# Decoupling the two spins with squares of Cholesky vectors: one N–N π bond and two lone pairs of cis-diazene with its N2–N3–H4 angle at 75°

cis-diazene (H₂N₂, SMILES [H]/N=N\[H], with its heavy atoms numbered from the left), with its N2–N3–H4 angle set to 75°. Bond lengths in Å: N2–N3 1.20. We keep 6 electrons in 4 localized RHF/cc-pVDZ orbitals, and freeze the other 10. Filled in the mean field: 1 = sp(N3), 2 = sp(N2), 3 = π(N2–N3). Empty: 4 = π*(N2–N3). The exchange integrals (pq|pq) listed below are rounded up, to keep the repulsion positive.

H = Σ h_pq E_pq + ½ Σ (pq|rs) (E_pq E_rs − δ_qr E_ps), where E_pq = a†_p↑ a_q↑ + a†_p↓ a_q↓. It is defined by these rounded integrals, in units of 5 millihartree, with h_pq = h_qp and (pq|rs) = (qp|rs) = (rs|pq). Any others are zero.
h11 = −587, h22 = −578, h33 = −578, h44 = −531, h12 = −4
(11|11) = 155, (11|22) = 60, (11|33) = 93, (11|44) = 104, (22|22) = 157, (22|33) = 95, (22|44) = 101, (33|33) = 108, (33|44) = 109, (44|44) = 118
(12|12) = 1, (13|13) = 8, (14|14) = 12, (23|23) = 7, (24|24) = 10, (34|34) = 34
(11|12) = −1, (11|34) = −32, (22|12) = −2, (22|34) = 31, (33|34) = 1, (44|12) = −1, (44|34) = −1
(13|14) = −9, (13|24) = 1, (14|23) = −1, (14|24) = −2, (23|24) = 7

Proved bounds are rounded outwards, and the gaps between them come from the printed numbers. Means, estimates and other approximate numbers below are rounded one at a time, so a list of them can miss its exact total in the last digit, and one that shows as zero may just be small. The bounds and gains that are used to compare choices come from unrounded coefficients, so a proof with rounded ones can differ from them. Choices that are combined are tuned again together, so their gains do not simply add.

The aim is to bound the lowest energy E of 6 electrons from below. Every level has a state with three electrons of each spin. One spin then has 4 states, against 16 for both together. So the plan is to pay for the repulsion between opposite spins with squares, and to solve what is left for each spin exactly.

## A trial state

H is small enough to diagonalize numerically, so we use the ground state and its energy to choose a short trial state, allowing up to seven configurations and 26 determinants in all. For an upper bound, mix these configurations, where |2220⟩ means a†_1↑ a†_1↓ a†_2↑ a†_2↓ a†_3↑ a†_3↓ acting on the vacuum, and so on:
φ1 = |2220⟩
φ2 = |2202⟩
φ3 = |0222⟩
φ4 = |2022⟩
The determinant |2220⟩ has the energy −2·587 − 2·578 − 2·578 + 155 + 157 + 108 + 4·60 + 4·93 + 4·95 − 2·1 − 2·8 − 2·7 = −2106. By the Slater–Condon rules, the lower triangle of ⟨φi|H + 2106|φj⟩ is
φ1: 0
φ2: 34, 158
φ3: 12, 8, 233
φ4: 10, 7, 1, 211
Take ψ = 50 φ1 − 10 φ2 − 2 φ3 − 2 φ4. Then ⟨ψ|H + 2106|ψ⟩ = −20216 and ⟨ψ|ψ⟩ = 2608, so E ≤ −2106 − 20216/2608 ≤ −2113.75.

## The repulsion between the spins

For one spin, let δn1 be the occupation of orbital 1 less its value in φ1, let T12 = a†_1 a_2 + a†_2 a_1, and so on, and let X_pq be δn_p for p = q and T_pq for p < q. Then
H = −916 + H↑ + H↓ + C, with C = Σ (pq|rs) X_pq↑ X_rs↓.
Here H↑ has all the terms that act only on up electrons, along with the mean field of the down electrons in φ1, and likewise H↓. Eliminate δn4, since the δn add up to zero, and factorize C by Cholesky's method, each time taking the largest remaining diagonal element among the T that excite φ1. With the vectors rounded, and their weights lowered to keep the rest positive,
C = 33.8 L1↑ L1↓ + 11.9 L2↑ L2↓ + 9.6 L3↑ L3↓ + C′
L1 = T34 − 0.91 δn1 + 0.94 δn2 + 0.06 δn3
L2 = T14 − 0.75 T13 − 0.08 T23 − 0.17 T24
L3 = T24 − 0.05 T13 + 0.71 T23
Exact elimination shows that the matrix of C′ is positive too, so C′ is a sum of more such terms.

## The plain squares

The square (L↑ + L↓)² shows that L↑ L↓ ≥ −½ L↑² − ½ L↓². Using this for every term cancels the repulsion within each spin too, and leaves each spin the one-electron operator
F = −623 − 59 δn1 − 41.5 δn2 − 64.5 δn3 + 10 δn4 − 7.5 T12 + T34
Its lowest eigenvalue, rounded down and checked in exact arithmetic, gives Onsager's bound, E ≥ −916 − 2·623.02 = −2162.04, which is about 48.29 below the upper bound. In φ1, each T_ia from a filled to an empty orbital has ⟨T_ia²⟩ = 1, so these squares have the mean Σ (ia|ia) = 12 + 10 + 34 = 56.

## Squares that nearly vanish

Let A be the anti-Hermitian partner of L, with a†_i a_a − a†_a a_i in place of each such T_ia, and no other terms. Then L + A annihilates φ1. For any w > 0 and any y,
w |L↑ + y A↑ + L↓/4w|² = ½ L↑ L↓ + w |L↑ + y A↑|² + L↓²/16w,
where |B|² = B†B, and the same square with the spins exchanged pays for the other half. The plain square has w = ¼ and y = 0. With y near 1, a larger w lowers φ1 less, but lowers the state that L excites more. Suppose that L has the weight K, and that the state excited by its first T lies Δ above φ1 in F. If nothing else mattered, the best values would be w = √(Δ² + K²)/4K and y = Δ/√(Δ² + K²), and would raise the bound by K + Δ − √(Δ² + K²).

That estimate takes each vector alone, and ignores all other states and terms. The last column is what each really adds to those above it, with every w and y tuned (computed, not proved).

| vector | K | Δ | estimated w | estimated gain | computed gain |
| --- | --- | --- | --- | --- | --- |
| L1 | 33.8 | 74.5 | 0.6 | 26.49 | 26.26 |
| L2 | 11.9 | 69 | 1.5 | 10.88 | 6.86 |
| L3 | 9.6 | 51.5 | 1.4 | 8.71 | 9.11 |

Treat L1, L2 and L3, and keep the plain squares for the rest. Each spin is then left with the matrix F − Σ K (w |L + y A|² + L²/16w − ½ L²). Rounding can spoil the best w and y, so for a proof we tune them three times, with different safety margins, and keep the best rounded set.
Tuning gives (w, y) = (0.51, 0.91) for L1, (w, y) = (0.67, 0.81) for L2 and (w, y) = (0.56, 1.03) for L3. With one spin's occupations written in a row, the diagonal elements of its matrix are then about
1110: −602.0, 1101: −601.3, 1011: −595.3, 0111: −580.8
Its lowest eigenvector has a weight of about 1.00 on the mean field, and its lowest eigenvalue is at least −601.98. So E ≥ −916 − 2·601.98 = −2119.96.

The lower bound is at most 6.21 below the upper bound. Evaluating each nonnegative part in ψ shows where that slack lies.

| part | slack |
| --- | --- |
| the squares for L1 | 0.60 |
| the squares for L2 | 2.42 |
| the squares for L3 | 1.73 |
| the plain squares for the rest of C | 1.30 |
| each spin's matrix, above its lowest eigenvalue | 0.15 |
| rounding of the total and of the rows above | 0.01 |

We also tried measuring each X in the squares from a new centre, found by a numerical search. A proof with the new centres raises the bound by only about 0.70, so keep the simpler one.

## Result

So −2119.96 ≤ E ≤ −2113.75 is proved for this Hamiltonian. The window is 6.21 wide (about 31 millihartree), against the 7.75 by which the upper bound lies below the mean-field determinant. Diagonalizing in floating point gives E ≈ −2113.86, which isn't part of the proof.

# The same method for one N–N π bond and two lone pairs of cis-diazene with its N2–N3–H4 angle at 115°

cis-diazene (H₂N₂, SMILES [H]/N=N\[H], with its heavy atoms numbered from the left), with its N2–N3–H4 angle set to 115°. Bond lengths in Å: N2–N3 1.20. We keep 6 electrons in 4 localized RHF/cc-pVDZ orbitals, and freeze the other 10. Filled in the mean field: 1 = sp(N3), 2 = sp(N2), 3 = π(N2–N3). Empty: 4 = π*(N2–N3). The exchange integrals (pq|pq) listed below are rounded up, to keep the repulsion positive.

H = Σ h_pq E_pq + ½ Σ (pq|rs) (E_pq E_rs − δ_qr E_ps), where E_pq = a†_p↑ a_q↑ + a†_p↓ a_q↓. It is defined by these rounded integrals, in units of 5 millihartree, with h_pq = h_qp and (pq|rs) = (qp|rs) = (rs|pq). Any others are zero.
h11 = −583, h22 = −580, h33 = −577, h44 = −532, h12 = −10
(11|11) = 156, (11|22) = 63, (11|33) = 94, (11|44) = 102, (22|22) = 156, (22|33) = 94, (22|44) = 102, (33|33) = 107, (33|44) = 110, (44|44) = 118
(12|12) = 1, (13|13) = 7, (14|14) = 10, (23|23) = 7, (24|24) = 10, (34|34) = 35
(11|12) = −1, (11|34) = −31, (22|12) = −1, (22|34) = 31
(13|14) = −8, (13|24) = 1, (14|23) = −1, (14|24) = −2, (23|24) = 7

The aim is to bound the lowest energy E of 6 electrons from below. Every level has a state with three electrons of each spin. One spin then has 4 states, against 16 for both together.

## A trial state

H is small enough to diagonalize numerically, so we use the ground state and its energy to choose a short trial state, allowing up to seven configurations and 26 determinants in all. For an upper bound, mix these configurations, where |2220⟩ means a†_1↑ a†_1↓ a†_2↑ a†_2↓ a†_3↑ a†_3↓ acting on the vacuum, and so on:
φ1 = |2220⟩
φ2 = |2202⟩
φ3 = |2022⟩
φ4 = |0222⟩
The determinant |2220⟩ has the energy −2·583 − 2·580 − 2·577 + 156 + 156 + 107 + 4·63 + 4·94 + 4·94 − 2·1 − 2·7 − 2·7 = −2087. By the Slater–Condon rules, the lower triangle of ⟨φi|H + 2087|φj⟩ is
φ1: 0
φ2: 35, 153
φ3: 10, 7, 204
φ4: 10, 7, 1, 210
Take ψ = 50 φ1 − 11 φ2 − 2 φ3 − 2 φ4. Then ⟨ψ|H + 2087|ψ⟩ = −21707 and ⟨ψ|ψ⟩ = 2629, so E ≤ −2087 − 21707/2629 ≤ −2095.25.

## The repulsion between the spins

For one spin, let δn1 be the occupation of orbital 1 less its value in φ1, let T12 = a†_1 a_2 + a†_2 a_1, and so on, and let X_pq be δn_p for p = q and T_pq for p < q. Then
H = −921 + H↑ + H↓ + C, with C = Σ (pq|rs) X_pq↑ X_rs↓.
Eliminate δn4, since the δn add up to zero, and factorize C by Cholesky's method, each time taking the largest remaining diagonal element among the T that excite φ1. With the vectors rounded, and their weights lowered to keep the rest positive,
C = 34.8 L1↑ L1↓ + 9.9 L2↑ L2↓ + 9.5 L3↑ L3↓ + C′
L1 = T34 − 0.89 δn1 + 0.89 δn2
L2 = T14 − 0.8 T13 − 0.1 T23 − 0.2 T24
L3 = T24 − 0.06 T13 + 0.71 T23
Exact elimination shows that the matrix of C′ is positive too, so C′ is a sum of more such terms.

## The plain squares

The square (L↑ + L↓)² shows that L↑ L↓ ≥ −½ L↑² − ½ L↓². Using this for every term cancels the repulsion within each spin too, and leaves each spin the one-electron operator
F = −610.5 − 44 δn1 − 41 δn2 − 65 δn3 + 9.5 δn4 − 12 T12 + 0.5 T34
Its lowest eigenvalue, rounded down and checked in exact arithmetic, gives Onsager's bound, E ≥ −921 − 2·610.51 = −2142.02, which is about 46.77 below the upper bound. In φ1, each T_ia from a filled to an empty orbital has ⟨T_ia²⟩ = 1, so these squares have the mean Σ (ia|ia) = 10 + 10 + 35 = 55.

## Squares that nearly vanish

The last column is what each really adds to those above it, with every w and y tuned (computed, not proved).

| vector | K | Δ | estimated w | estimated gain | computed gain |
| --- | --- | --- | --- | --- | --- |
| L1 | 34.8 | 74.5 | 0.6 | 27.07 | 26.65 |
| L2 | 9.9 | 53.5 | 1.4 | 8.99 | 5.43 |
| L3 | 9.5 | 50.5 | 1.4 | 8.61 | 8.13 |

Treat L1, L2 and L3, and keep the plain squares for the rest.
Tuning gives (w, y) = (0.52, 0.91) for L1, (w, y) = (0.45, 0.75) for L2 and (w, y) = (0.48, 0.97) for L3. With one spin's occupations written in a row, the diagonal elements of its matrix are then about
1110: −590.5, 1101: −589.9, 1011: −579.0, 0111: −571.5
Its lowest eigenvector has a weight of about 1.00 on the mean field, and its lowest eigenvalue is at least −590.5. So E ≥ −921 − 2·590.5 = −2102.

The lower bound is at most 6.75 below the upper bound.

| part | slack |
| --- | --- |
| the squares for L1 | 0.33 |
| the squares for L2 | 3.00 |
| the squares for L3 | 2.06 |
| the plain squares for the rest of C | 1.20 |
| each spin's matrix, above its lowest eigenvalue | 0.16 |

We also tried measuring each X in the squares from a new centre, found by a numerical search. A proof with the new centres raises the bound by only about 0.74, so keep the simpler one.

## Result

So −2102.00 ≤ E ≤ −2095.25 is proved for this Hamiltonian. The window is 6.75 wide (about 34 millihartree), against the 8.25 by which the upper bound lies below the mean-field determinant. Diagonalizing in floating point gives E ≈ −2095.39, which isn't part of the proof.

# The same method for one N–N π bond and two lone pairs of cis-diazene with its N2–N3–H4 angle at 180°

cis-diazene (H₂N₂, SMILES [H]/N=N\[H], with its heavy atoms numbered from the left), with its N2–N3–H4 angle set to 180°. It lies in the xy plane. Bond lengths in Å: N2–N3 1.20. We keep 6 electrons in 4 localized RHF/cc-pVDZ orbitals, and freeze the other 10. Filled in the mean field: 1 = p(N3), 2 = sp(N2), 3 = πz(N2–N3). Empty: 4 = πz*(N2–N3). The exchange integrals (pq|pq) listed below are rounded up, to keep the repulsion positive.

H = Σ h_pq E_pq + ½ Σ (pq|rs) (E_pq E_rs − δ_qr E_ps), where E_pq = a†_p↑ a_q↑ + a†_p↓ a_q↓. It is defined by these rounded integrals, in units of 5 millihartree, with h_pq = h_qp and (pq|rs) = (qp|rs) = (rs|pq). Any others are zero.
h11 = −538, h22 = −588, h33 = −579, h44 = −532, h12 = 26, h34 = −7
(11|11) = 133, (11|22) = 66, (11|33) = 96, (11|44) = 101, (22|22) = 158, (22|33) = 95, (22|44) = 102, (33|33) = 107, (33|44) = 109, (44|44) = 118
(12|12) = 1, (13|13) = 4, (14|14) = 4, (23|23) = 7, (24|24) = 10, (34|34) = 35
(11|12) = −1, (11|34) = −26, (22|34) = 31, (33|12) = −2, (33|34) = 1, (44|12) = −1
(13|14) = −3, (14|24) = 1, (23|24) = 8

The aim is to bound the lowest energy E of 6 electrons from below. Every level has a state with three electrons of each spin. One spin then has 4 states, against 16 for both together.

## A trial state

H is small enough to diagonalize numerically, so we use the ground state and its energy to choose a short trial state, allowing up to seven configurations and 26 determinants in all. For an upper bound, mix these configurations, where |2220⟩ means a†_1↑ a†_1↓ a†_2↑ a†_2↓ a†_3↑ a†_3↓ acting on the vacuum, and so on:
φ1 = |2220⟩
φ2 = |2202⟩
φ3 = |2022⟩
φ4 = |0222⟩
The determinant |2220⟩ has the energy −2·538 − 2·588 − 2·579 + 133 + 158 + 107 + 4·66 + 4·96 + 4·95 − 2·1 − 2·4 − 2·7 = −2008. By the Slater–Condon rules, the lower triangle of ⟨φi|H + 2008|φj⟩ is
φ1: 0
φ2: 35, 147
φ3: 10, 7, 206
φ4: 4, 4, 1, 113
Take ψ = 50 φ1 − 11 φ2 − 2 φ3 − φ4. Then ⟨ψ|H + 2008|ψ⟩ = −21776 and ⟨ψ|ψ⟩ = 2626, so E ≤ −2008 − 21776/2626 ≤ −2016.29.

## The repulsion between the spins

For one spin, let δn1 be the occupation of orbital 1 less its value in φ1, let T12 = a†_1 a_2 + a†_2 a_1, and so on, and let X_pq be δn_p for p = q and T_pq for p < q. Then
H = −912 + H↑ + H↓ + C, with C = Σ (pq|rs) X_pq↑ X_rs↓.
Eliminate δn4, since the δn add up to zero, and factorize C by Cholesky's method, each time taking the largest remaining diagonal element among the T that excite φ1. With the vectors rounded, and their weights lowered to keep the rest positive,
C = 34.8 L1↑ L1↓ + 9.9 L2↑ L2↓ + 3.8 L3↑ L3↓ + C′
L1 = T34 − 0.74 δn1 + 0.89 δn2 + 0.03 δn3
L2 = T24 + 0.1 T14 + 0.8 T23
L3 = T14 − 0.77 T13 − 0.2 T23
Exact elimination shows that the matrix of C′ is positive too, so C′ is a sum of more such terms.

## The plain squares

The square (L↑ + L↓)² shows that L↑ L↓ ≥ −½ L↑² − ½ L↓². Using this for every term cancels the repulsion within each spin too, and leaves each spin the one-electron operator
F = −572.5 − 19 δn1 − 38 δn2 − 59.5 δn3 + 8.5 δn4 + 20 T12 + 2 T34
Its lowest eigenvalue, rounded down and checked in exact arithmetic, gives Onsager's bound, E ≥ −912 − 2·572.56 = −2057.12, which is about 40.83 below the upper bound. In φ1, each T_ia from a filled to an empty orbital has ⟨T_ia²⟩ = 1, so these squares have the mean Σ (ia|ia) = 4 + 10 + 35 = 49.

## Squares that nearly vanish

The last column is what each really adds to those above it, with every w and y tuned (computed, not proved).

| vector | K | Δ | estimated w | estimated gain | computed gain |
| --- | --- | --- | --- | --- | --- |
| L1 | 34.8 | 68 | 0.5 | 26.41 | 24.89 |
| L2 | 9.9 | 46.5 | 1.2 | 8.86 | 1.39 |
| L3 | 3.8 | 27.5 | 1.8 | 3.54 | 0.00 |

Treat L1 and L2, and keep the plain squares for the rest.
Tuning gives (w, y) = (0.37, 0.99) for L1 and (w, y) = (0.26, 0.36) for L2. With one spin's occupations written in a row, the diagonal elements of its matrix are then about
1110: −559.4, 1101: −544.0, 1011: −529.3, 0111: −545.8
Its lowest eigenvector has a weight of about 1.00 on the mean field, and its lowest eigenvalue is at least −559.51. So E ≥ −912 − 2·559.51 = −2031.02.

The lower bound is at most 14.73 below the upper bound.

| part | slack |
| --- | --- |
| the squares for L1 | 1.96 |
| the squares for L2 | 6.28 |
| the plain squares for the rest of C | 4.84 |
| each spin's matrix, above its lowest eigenvalue | 1.65 |

## Recentring

Each spin can now move away from the mean field without paying for the repulsion between the two spins' displacements. To make it pay, measure each X from a new centre x. Then
C = Σ (pq|rs) [(X↑ − x)_pq (X↓ − x)_rs + x_pq (X↑ + X↓ − x)_rs].
Treat the first term as before, with the same A, and give each spin its own linear term and half of the constant. The best centres are the means of the X in the lowest state, or mixture of states, that results.

In the present eigenvector, the largest means are about −0.12 for T34. With every vector treated, and the centres tuned to suit, going back to the plain square would lose about 1.47 for L3 (computed, not proved). So treat L3 too. For that choice, a numerical search leads to the centres −0.15 for δn1, −0.08 for δn2, −0.02 for δn3, 0.25 for δn4, −0.22 for T12 and −0.04 for T34.
Tuning gives (w, y) = (0.49, 0.95) for L1, (w, y) = (0.37, 0.83) for L2 and (w, y) = (0.31, 0.57) for L3. With one spin's occupations written in a row, the diagonal elements of its matrix are then about
1110: −556.6, 1101: −556.4, 1011: −530.8, 0111: −540.6
Its lowest eigenvector has a weight of about 1.00 on the mean field, and its lowest eigenvalue is at least −556.63. So E ≥ −912 − 2·556.63 = −2025.26.

The lower bound is at most 8.97 below the upper bound.

| part | slack |
| --- | --- |
| the squares for L1 | 0.45 |
| the squares for L2 | 3.14 |
| the squares for L3 | 1.87 |
| the plain squares for the rest of C | 3.38 |
| each spin's matrix, above its lowest eigenvalue | 0.13 |

## Result

So −2025.26 ≤ E ≤ −2016.29 is proved for this Hamiltonian. The window is 8.97 wide (about 45 millihartree), against the 8.29 by which the upper bound lies below the mean-field determinant. Diagonalizing in floating point gives E ≈ −2016.41, which isn't part of the proof.